Masses 1, 1 and 10 with charges 3, 3 and 1 in a 3D trap, at coupling 0.2

In the 3D continuum (ħ = 1), with no exchange symmetry imposed,
H = p₁²/2 + p₂²/2 + p₃²/20 + 3r₁²/2 + 3r₂²/2 + r₃²/2 + 1.8/r₁₂ + 0.6/r₁₃ + 0.6/r₂₃.
Bound the lowest energy E.

Final and intermediate bounds are rounded outwards (lower ones down, upper ones up), with their coefficients rounded in the safe direction. Gaps come from the printed bounds.

1. No repulsion. Dropping the positive repulsion leaves independent oscillators, so E ≥ (3/2)(√3 + √3 + √10/10) ≥ 5.670.

2. Tangents. By convexity in r², g/r ≥ 3g/(2d) − gr²/(2d³):
d = 1.5: 1.8/r₁₂ ≥ 1.8 − 0.534r₁₂²/2
d = 1.4: 0.6/r₁₃ ≥ 0.6428 − 0.219r₁₃²/2
d = 1.4: 0.6/r₂₃ ≥ 0.6428 − 0.219r₂₃²/2
The potential is then at least 3.0856 + Σ Kᵢⱼrᵢ·rⱼ/2, with K = [2.247, 0.534, 0.219; 0.534, 2.247, 0.219; 0.219, 0.219, 0.562].

3. A sum of squares. For symmetric B and the mass matrix M, Σ ‖(∇ⱼ + (Br)ⱼ)ψ‖²/(2mⱼ) ≥ 0 says that the kinetic energy plus r·BM⁻¹Br/2 is at least (3/2)Σ Bᵢᵢ/mᵢ. B = [1.48, 0.18, 0.12; 0.18, 1.48, 0.12; 0.12, 0.12, 2.27] leaves
K − BM⁻¹B = [0.02276, −0.00024, −0.00744; −0.00024, 0.02276, −0.00744; −0.00744, −0.00744, 0.01791],
which is diagonally dominant, hence nonnegative. Dropping it, E ≥ 3.0856 + (3/2)(1.48 + 1.48 + 2.27/10) ≥ 7.866.

4. A Gaussian trial state. In exp(−r·Cr/20), ⟨pᵢ²⟩ = 0.15Cᵢᵢ, and each Cartesian component has the covariance 5C⁻¹. A component of rᵢⱼ has the variance σ² = 5(C⁻¹ᵢᵢ + C⁻¹ⱼⱼ − 2C⁻¹ᵢⱼ), and ⟨1/rᵢⱼ⟩ = √(2/π)/σ. Take C = [14, 2, 2; 2, 14, 2; 2, 2, 19], whose leading minors are 14, 192, 3552, with C⁻¹ = [262, −34, −24; −34, 262, −24; −24, −24, 192]/3552.
Kinetic energy: 0.075(14 + 14 + 19/10) = 2.2425
Trap: (15/2)(3·262 + 3·262 + 192)/3552 ≤ 3.7247
Repulsion: √(1420.8/π)·(1.8/√592 + 0.6/√502 + 0.6/√502) ≤ 2.7123
So E ≤ 2.2425 + 3.7247 + 2.7123 ≤ 8.680.

Result: 7.866 ≤ E ≤ 8.680. The gap is 27.0% of the trial energy's rise above step 1, 3.01.

Second case. With no exchange symmetry imposed,
H = p₁²/2 + p₂²/2 + p₃²/20 + 3r₁²/2 + 3r₂²/2 + r₃²/2 + 4.5/r₁₂ + 1.5/r₁₃ + 1.5/r₂₃.

1. No repulsion. As in the last case.

2. Tangents. By convexity in r², g/r ≥ 3g/(2d) − gr²/(2d³):
d = 1.7: 4.5/r₁₂ ≥ 3.9705 − 0.916r₁₂²/2
d = 1.6: 1.5/r₁₃ ≥ 1.4062 − 0.367r₁₃²/2
d = 1.6: 1.5/r₂₃ ≥ 1.4062 − 0.367r₂₃²/2
The potential is then at least 6.7829 + Σ Kᵢⱼrᵢ·rⱼ/2, with K = [1.717, 0.916, 0.367; 0.916, 1.717, 0.367; 0.367, 0.367, 0.266].

3. A sum of squares. B = [1.25, 0.36, 0.21; 0.36, 1.25, 0.21; 0.21, 0.21, 1.31] leaves
K − BM⁻¹B = [0.02049, 0.01159, 0.00139; 0.01159, 0.02049, 0.00139; 0.00139, 0.00139, 0.00619],
which is diagonally dominant, hence nonnegative. Dropping it, E ≥ 6.7829 + (3/2)(1.25 + 1.25 + 1.31/10) ≥ 10.729.

4. A Gaussian trial state. Take C = [12, 4, 2; 4, 12, 2; 2, 2, 12], whose leading minors are 12, 128, 1472, with C⁻¹ = [140, −44, −16; −44, 140, −16; −16, −16, 128]/1472.
Kinetic energy: 0.075(12 + 12 + 12/10) = 1.89
Trap: (15/2)(3·140 + 3·140 + 128)/1472 ≤ 4.9321
Repulsion: √(588.8/π)·(4.5/√368 + 1.5/√300 + 1.5/√300) ≤ 5.5827
So E ≤ 1.89 + 4.9321 + 5.5827 ≤ 12.405.

Result: 10.729 ≤ E ≤ 12.405. The gap is 24.9% of the trial energy's rise above step 1, 6.735.

Third case. With no exchange symmetry imposed,
H = p₁²/2 + p₂²/2 + p₃²/20 + 3r₁²/2 + 3r₂²/2 + r₃²/2 + 9/r₁₂ + 3/r₁₃ + 3/r₂₃.

1. No repulsion. Dropping the positive repulsion leaves independent oscillators, so E ≥ (3/2)(√3 + √3 + √10/10) ≥ 5.67.

2. Tangents. By convexity in r², g/r ≥ 3g/(2d) − gr²/(2d³):
d = 2.05: 9/r₁₂ ≥ 6.585 − 1.045r₁₂²/2
d = 2: 3/r₁₃ ≥ 2.25 − 0.375r₁₃²/2
d = 2: 3/r₂₃ ≥ 2.25 − 0.375r₂₃²/2
The potential is then at least 11.085 + Σ Kᵢⱼrᵢ·rⱼ/2, with K = [1.58, 1.045, 0.375; 1.045, 1.58, 0.375; 0.375, 0.375, 0.25].

3. A sum of squares. B = [1.16, 0.45, 0.22; 0.45, 1.16, 0.22; 0.22, 0.22, 1.17] leaves
K − BM⁻¹B = [0.02706, −0.00384, −0.00494; −0.00384, 0.02706, −0.00494; −0.00494, −0.00494, 0.01631],
which is diagonally dominant, hence nonnegative. Dropping it, E ≥ 11.085 + (3/2)(1.16 + 1.16 + 1.17/10) ≥ 14.74.

4. A Gaussian trial state. Take C = [11, 5, 2; 5, 11, 2; 2, 2, 11], whose leading minors are 11, 96, 1008, with C⁻¹ = [117, −51, −12; −51, 117, −12; −12, −12, 96]/1008.
Kinetic energy: 0.075(11 + 11 + 11/10) ≤ 1.733
Trap: (15/2)(3·117 + 3·117 + 96)/1008 ≤ 5.938
Repulsion: √(403.2/π)·(9/√336 + 3/√237 + 3/√237) ≤ 9.978
So E ≤ 1.733 + 5.938 + 9.978 ≤ 17.65.

Result: 14.74 ≤ E ≤ 17.65. The gap is 24.3% of the trial energy's rise above step 1, 11.98.